Classical Heisenberg spins on the diamond lattice, with J₁, J₂, J₃, J₄ and J₅

The infinite diamond lattice has sites (0,0,0), (1,1,1), repeated with periods (2,2,0), (2,0,2) and (0,2,2), with metric R² = x² + y² + z². Each site has a classical unit vector S in three dimensions, and H = Σ J Sᵢ·Sⱼ, counting each pair once, with couplings labelled by symmetry class.

class | R² | example | pairs per site
1 | 3 | (0,0,0) to (1,1,1) | 2
2 | 8 | (0,0,0) to (2,2,0) | 6
3 | 11 | (0,0,0) to (−3,1,1) | 6
4 | 16 | (0,0,0) to (4,0,0) | 3
5 | 19 | (0,0,0) to (3,3,1) | 6

Bound the ground-state energy per site, E₀, for (J₁, J₂, J₃, J₄, J₅) = (−4, 3, 2, 2, 1), (5, 4, −1, −1, 1), (10, 1, 1, 1, −1) and (−10, 2, 2, 2, 3).

Decimal bounds are rounded outwards (lower ones down, upper ones up). Gaps come from the printed bounds.

The Luttinger–Tisza method relaxes |S| = 1 on every site to ⟨|S|²⟩ = 1 on average. The energy is then a quadratic form in Fourier modes, so E₀ ≥ min λ(k), where λ is the lowest eigenvalue of Λ = ½ Σ J e^(ik·r), summed over the separations r from one sublattice to another. Here k·r = ux + vy + wz, and the sublattices are those of (0,0,0) and (1,1,1). The nonzero upper entries are
Λ₁₁ = Λ₂₂ = 2J₂(cos 2u cos 2v + cos 2u cos 2w + cos 2v cos 2w) + J₄(cos 4u + cos 4v + cos 4w)
Λ₁₂ = 2J₁(cos u cos v cos w − i sin u sin v sin w) + 2J₃(cos 3u cos v cos w + i sin 3u sin v sin w + cos u cos 3v cos w + i sin u sin 3v sin w + cos u cos v cos 3w + i sin u sin v sin 3w) + 2J₅(cos 3u cos 3v cos w − i sin 3u sin 3v sin w + cos 3u cos v cos 3w − i sin 3u sin v sin 3w + cos u cos 3v cos 3w − i sin u sin 3v sin 3w)

Symmetric points of the zone, with some exact eigenvalues, are:
k₁ = (0°, 0°, 0°): 6J₂ + 3J₄ − 2J₁ − 6J₃ − 6J₅, 2J₁ + 6J₂ + 6J₃ + 3J₄ + 6J₅
k₂ = (90°, 0°, 0°): 3J₄ − 2J₂ (×2)
k₃ = (90°, 45°, 0°): J₄ − 2J₂ (×2)
k₄ = (45°, 45°, 45°): 3J₃ − J₁ − 3J₄ − 3J₅, J₁ − 3J₃ − 3J₄ + 3J₅

For (−4, 3, 2, 2, 1), in terms of each class's mean C = ⟨Sᵢ·Sⱼ⟩, the energy per site is E = −8C₁ + 18C₂ + 12C₃ + 6C₄ + 6C₅ ≥ −50. A squared sum of the spins a, b, c, … of a cluster is never negative, and averaging it over the cluster's symmetry images constrains these means. Brackets give the classes of its pairs. Elaborate squares can do better than simple ones, but are listed only where they match the best bound from λ.
On the tetrahedron a (0,0,0), b (4,0,0), c (1,−3,1), d (1,1,1) [ad in class 1; ac, bd in 3; ab, cd in 4; bc in 5], ⟨|a + b + c + d|²⟩ = 4 + 2C₁ + 4C₃ + 4C₄ + 2C₅, so L₁ = 2 + C₁ + 2C₃ + 2C₄ + C₅ ≥ 0.
On the regular octahedron a (2,0,−2), b (2,−2,0), c (0,0,0), d (4,0,0), e (2,2,0), f (2,0,2) [ab, ac, ad, ae, bc, bd, bf, ce, cf, de, df, ef in 2; af, be, cd in 4], ⟨|a + b + c + d + e + f|²⟩ = 6 + 24C₂ + 6C₄, so L₂ = 1 + 4C₂ + C₄ ≥ 0.
On a (1,−1,−1), b (−1,1,−1), c (0,0,0), d (2,2,0), e (−1,−1,1), f (1,1,1), g (2,0,2), k (0,2,2) [ac, bc, ce, cf, df, fg, fk in 1; ab, ae, af, be, bf, cd, cg, ck, dg, dk, ef, gk in 2; ad, ag, bd, bk, eg, ek in 3; ak, bg, de in 5], ⟨|a + b − c + d + e − f + g + k|²⟩ = 8 − 10C₁ + 12C₃ + 6C₅, so L₃ = 4 − 5C₁ + 6C₃ + 3C₅ ≥ 0. So E + 13 = (3/4)L₁ + (9/2)L₂ + (7/4)L₃ ≥ 0.
In floating point, λ = 14, 0, −4, −13 at the symmetric points. The least found is −13, at k₄.
Collinear spins at azimuth k·r + φ on the site at r (one φ for each sublattice), with k = (45°, 45°, 45°), φ = (0°, 45°), all at polar angle 90° (as whenever none is given), have C = (1/2, 0, −1/2, −1, 1/2) and E = −13. So E₀ = −13. Relative to the size of the upper bound, the gaps were 285% (bonds) and 0 (squares). The lower bound used only ⟨|S|²⟩ = 1, so it holds for every mode. The uniform mode has eigenvalue 34, so at magnetization M, E ≥ −13 + 47M², and a field h ≥ 94, which adds −hM, saturates the spins.

For (5, 4, −1, −1, 1), E = 10C₁ + 24C₂ − 6C₃ − 3C₄ + 6C₅ ≥ −49.
On the centred tetrahedron a (0,0,0), b (2,2,0), c (1,1,1), d (2,0,2), e (0,2,2) [ac, bc, cd, ce in 1; ab, ad, ae, bd, be, de in 2], L₄ = ⟨|a + b + c + d + e|²⟩ = 5 + 8C₁ + 12C₂ ≥ 0.
On the regular tetrahedron a (0,0,0), b (−2,2,0), c (−2,0,2), d (0,2,2) [all pairs in class 2], ⟨|a + b + c + d|²⟩ = 4 + 12C₂, so L₅ = 1 + 3C₂ ≥ 0.
On a (0,0,0), b (4,0,0), c (1,1,1), d (3,3,1), e (3,1,3) [ac in 1; cd, ce, de in 2; bc, bd, be in 3; ab in 4; ad, ae in 5], L₆ = ⟨|a − b + c + d + e|²⟩ = 5 + 2C₁ + 6C₂ − 6C₃ − 2C₄ + 4C₅ ≥ 0.
On a (1,1,−3), b (2,−2,0), c (0,0,0), d (4,0,0), e (2,2,0), f (1,1,1) [cf, ef in 1; bc, bd, ce, de in 2; ac, ae, bf, df in 3; af, be, cd in 4; ab, ad in 5], ⟨|c + e + f − a − b − d|²⟩ = 6 + 4C₁ − 8C₃ − 6C₄ + 4C₅, so L₇ = 3 + 2C₁ − 4C₃ − 3C₄ + 2C₅ ≥ 0.
On a (1,−1,−1), b (0,0,0), c (−2,2,0), d (−2,0,2), e (0,2,2) [ab in 1; bc, bd, be, cd, ce, de in 2; ac, ad, ae in 5], L₈ = ⟨|a + b + c + d + e|²⟩ = 5 + 2C₁ + 12C₂ + 6C₅ ≥ 0. So E + 257/20 = (17/20)L₄ + (9/5)L₅ + (3/5)L₆ + (3/5)L₇ + (2/5)L₈ ≥ 0.
Here λ = 11, −11, −9, −8 at the symmetric points. The least found is −11.4074, at k = (90°, 16.8°, 16.8°). A grid of N steps along each reciprocal period misses at most B(2π/N)²/8, where B sums bounds on Λ's second derivatives in those phases. With B = 675/8, the grids N = 8, 64, 8192 (refined only where needed, in interval arithmetic) have the least λ = −11.1924, −11.4074, −11.4074, and so prove E₀ ≥ −17.7, −11.51, −11.4075, in 2 s.
Coplanar spins with k = (90°, 16.8°, 16.8°), φ = (0°, −90°) have C = (−0.08354, −0.32403, 0.12062, 0.59168, −0.04943) and E ≤ −11.4074. So −11.4075 ≤ E₀ ≤ −11.4074. The gaps were 330% (bonds), 13% (squares) and 0.00088% (Luttinger–Tisza, all from the grid and rounding).

For (10, 1, 1, 1, −1), E = 20C₁ + 6C₂ + 6C₃ + 3C₄ − 6C₅ ≥ −41.
On the tetrahedron a (2,0,−2), b (0,0,0), c (2,2,0), d (−1,−1,1) [bd in 1; ab, ac, bc in 2; ad, cd in 5], L₉ = ⟨|b + 2d − a − c|²⟩ = 7 + 4C₁ − 2C₂ − 8C₅ ≥ 0.
On the octahedron a (1,−1,−1), b (2,−2,0), c (0,0,0), d (3,−1,1), e (1,1,1), f (2,0,2) [ab, ac, bd, ce, df, ef in 1; ad, ae, bc, bf, cf, de in 2; af, be, cd in 3], ⟨|a + b + c + d + e + f|²⟩ = 6 + 12C₁ + 12C₂ + 6C₃, so L₁₀ = 1 + 2C₁ + 2C₂ + C₃ ≥ 0.
On a (0,0,0), b (1,1,1), c (−1,3,1), d (3,3,1), e (2,0,2) [ab, be in 1; ae, bc, bd in 2; ac, de in 3; cd in 4; ad, ce in 5], ⟨|a + 2b − c − d + e|²⟩ = 8 + 8C₁ − 6C₂ − 4C₃ + 2C₄ − 4C₅, so L₁₁ = 4 + 4C₁ − 3C₂ − 2C₃ + C₄ − 2C₅ ≥ 0.
On a (3,1,−1), b (0,0,0), c (4,0,0), d (2,2,0), e (1,1,1) [ac, ad, be, de in 1; ae, bd, cd in 2; ab, ce in 3; bc in 4], L₁₂ = ⟨|a + b + c + d + e|²⟩ = 5 + 8C₁ + 6C₂ + 4C₃ + 2C₄ ≥ 0.
On a (−1,1,−1), b (1,3,−1), c (0,0,0), d (2,2,0), e (2,0,2) [ac, bd in 1; ab, cd, ce, de in 2; ad, bc in 3; ae, be in 5], L₁₃ = ⟨|a + b + c + d − e|²⟩ = 5 + 4C₁ + 4C₃ − 4C₅ ≥ 0. So E + 541/34 = (3/34)L₉ + (42/17)L₁₀ + (22/17)L₁₁ + (29/34)L₁₂ + (23/34)L₁₃ ≥ 0.
Here λ = −11, 1, −1, −7 at the symmetric points. The least found is −14.0993, at k = (40.4°, 0°, 0°). With B = 63, the grids N = 8, 64, 8192 have the least λ = −14.0039, −14.0979, −14.09926, and so prove E₀ ≥ −18.9, −14.174, −14.0993, in 10 s.
Coplanar spins with k = (40.4°, 0°, 0°), φ = (0°, 180°) have C = (−0.761538, 0.439921, −0.335017, 0.350375, 0.091505) and E ≤ −14.0992. So −14.0993 ≤ E₀ ≤ −14.0992. The gaps were 191% (bonds), 13% (squares) and 0.00071% (Luttinger–Tisza, all from the grid and rounding).

For (−10, 2, 2, 2, 3), E = −20C₁ + 12C₂ + 12C₃ + 6C₄ + 18C₅ ≥ −68.
On a (1,3,−1), b (0,0,0), c (4,0,0), d (2,2,0), e (3,3,1), f (2,0,2) [ad, de in 1; ae, bd, bf, cd, cf, df in 2; ab, ce, ef in 3; bc in 4; ac, af, be in 5], ⟨|a + b + c − d + e + f|²⟩ = 6 − 4C₁ + 6C₃ + 2C₄ + 6C₅, so L₁₄ = 3 − 2C₁ + 3C₃ + C₄ + 3C₅ ≥ 0.
On a (2,−2,0), b (0,0,0), c (4,0,0), d (2,2,0), e (1,−1,3), f (3,1,3) [ab, ac, bd, cd, ef in 2; ae, be, cf, df in 3; ad, bc in 4; af, bf, ce, de in 5], ⟨|a + b + c + d + e + f|²⟩ = 6 + 10C₂ + 8C₃ + 4C₄ + 8C₅, so L₁₅ = 3 + 5C₂ + 4C₃ + 2C₄ + 4C₅ ≥ 0.
On the sites of L₁₂, L₁₆ = ⟨|b + c + d − a − e|²⟩ = 5 − 8C₁ + 6C₂ − 4C₃ + 2C₄ ≥ 0.
On the sites of L₈, ⟨|2a − b + c + d + e|²⟩ = 8 − 4C₁ + 12C₅, so L₁₇ = 2 − C₁ + 3C₅ ≥ 0. So E + 22 = (137/113)L₃ + (186/113)L₁₄ + (120/113)L₁₅ + (126/113)L₁₆ + (195/113)L₁₇ ≥ 0.
Here λ = 8, 2, −2, −13 at the symmetric points. The least found is −17.0090, at k = (49.1°, 41.4°, 0°). With B = 1089/8, the grids N = 8, 64, 8192 have the least λ = −17, −17.0075, −17.0090, and so prove E₀ ≥ −27.5, −17.18, −17.0091, in 20 s.
Coplanar spins with k = (49.1°, 0°, −41.4°), φ = (0°, 0°) have C = (0.491128, −0.011724, −0.169372, −0.309299, −0.175415) and E ≤ −17.0089. So −17.0091 ≤ E₀ ≤ −17.0089. The gaps were 300% (bonds), 29% (squares) and 0.0012% (Luttinger–Tisza, all from the grid and rounding).